Effective mass along ∇z from the ground state's density, in a tetragonal lattice with space group P4/nmm

In the infinite continuum, H = −∇² + (∇²√ρ)/√ρ has ground state √ρ, where

ρ = 1 + 0.35 C₁ − 0.5 C₂
C₁ = sin x sin z + sin y sin z
C₂ = sin x sin y cos z

The coordinates are the phases of the reciprocal basis vectors, in which ∇² = ∂x² + ∂y² + 1.5∂z². For small k along ∇z the lowest band is φ|k|². Bound φ = m/m*, which is also a mean-field condensate's superfluid fraction at this density.

Bounds are rounded outwards (lower ones down, upper ones up). Percentages come from the printed numbers.

For periodic u, the state √ρ exp(iκ(z + u)) has energy κ²J, where J = ⟨ρ|∇(z + u)|²⟩ is a mean over the cell. The best u is exact to order κ², so φ = min J/1.5. Subdividing the cell proves 0.13 ≤ ρ ≤ 1.87, so φ ≥ 0.13. By Cauchy–Schwarz, any conserved current also gives a lower bound. A uniform one gives φ ≥ 1/⟨1/ρ⟩ ≥ 0.87, and straight streamlines (Leggett) the mean of each line's harmonic mean, φ ≥ 0.89. At fixed z, ρ averages to 1, so no u(z) improves on φ ≤ 1.

Any u has a residual r = ∇·ρ∇(z + u), and correcting it would lower J by exactly ⟨r (−∇·ρ∇)⁻¹ r⟩. Replacing ρ there by its extremes puts the minimum between J − R/0.13 and J − R/1.87, where R = ⟨r (−∇²)⁻¹ r⟩. These ten waves are needed, with −∇²f = tf:

wave | t | mean square
f₁ = sin x cos z + sin y cos z | 2.5 | 1/2
f₂ = sin x sin y sin z | 3.5 | 1/8
f₃ = sin x + sin y | 1 | 1
f₄ = cos 2x sin y + sin x cos 2y | 5 | 1/2
f₅ = sin 2z | 6 | 1/2
f₆ = sin x cos 2z + sin y cos 2z | 7 | 1/2
f₇ = sin x sin y sin 2z | 8 | 1/8
f₈ = cos 2x sin 2z + cos 2y sin 2z | 10 | 1/2
f₉ = cos 2x sin y cos 2z + sin x cos 2y cos 2z | 11 | 1/4
f₁₀ = cos 2x cos 2y sin 2z | 14 | 1/8

∇z·∇C₁ = 1.5 f₁ and ∇z·∇C₂ = −1.5 f₂. So u = 0 has r = 0.525 f₁ + 0.75 f₂ and R = 0.525²×(1/2)/2.5 + 0.75²×(1/8)/3.5 ≈ 0.07521, giving 0.614 ≤ φ ≤ 0.974, which gains nothing from below. Next vary u in f₁ and f₂.

−∇·(C₁∇f₁) = (3/2) f₅ + 4 f₇ − (5/4) f₈
−∇·(C₂∇f₁) = −(1/2) f₄ + (3/4) f₆ − (5/4) f₉
−∇·(C₁∇f₂) = (1/4) f₃ − (3/4) f₄ − f₆ + (3/2) f₉
−∇·(C₂∇f₂) = (3/8) f₅ − (5/8) f₈ + (7/8) f₁₀

With coefficients c₁ and c₂, J = 1.5 − 0.525 c₁ − 0.1875 c₂ + 1.25 c₁² + 0.4375 c₂². Near its minimum, u = 0.21 f₁ + 0.21 f₂ has J ≈ 1.4248 and
r = 0.015 f₂ − 0.018375 f₃ + 0.002625 f₄ − 0.070875 f₅ + 0.15225 f₆ − 0.294 f₇ + 0.02625 f₈ − 0.2415 f₉ + 0.091875 f₁₀.
Then R ≈ 0.00521 (its largest parts being 32% from f₆, 26% from f₇ and 25% from f₉), so 0.923 ≤ φ ≤ 0.949. The best u has the symmetry of ∇z·∇ρ, and all such waves up to a cutoff give:

symmetrized waves in u | J/1.5 ≤ | φ ≥ | φ ≤ | width/(1 − φ) | time
4 with t ≤ 3.5 | 0.950 | 0.924 | 0.948 | 44% | 1 ms
9 with t ≤ 7 | 0.949 | 0.931 | 0.947 | 29% | 1 ms
21 with t ≤ 14.5 | 0.9460 | 0.9431 | 0.9458 | 4.9% | 2 ms
47 with t ≤ 26.5 | 0.94545 | 0.94506 | 0.94542 | 0.66% | 2 ms
106 with t ≤ 50.5 | 0.945370 | 0.945332 | 0.945368 | 0.066% | 3 ms
234 with t ≤ 89.5 | 0.9453620 | 0.9453589 | 0.9453618 | 0.0053% | 5 ms
519 with t ≤ 158.5 | 0.94536129 | 0.94536116 | 0.94536128 | 0.00022% | 20 ms

So 1.05779665 ≤ m*/m ≤ 1.05779679. Second order in ρ − 1 gives 1 − 0.07521/1.5, which is provably too high, by about 8.2% of 1 − φ. Along ∇x, φ lies in [0.9776, 0.9777], so that direction is lighter.

Changing the modulation gives:

ρ | second order | certified φ
1 + 0.175 C₁ − 0.25 C₂ | 0.9875 | [0.9872, 0.9873]
1 − 0.5 C₂ | 0.9866 | [0.9862, 0.9863]
1 + 0.35 C₁ | 0.9633 | [0.9610, 0.9611]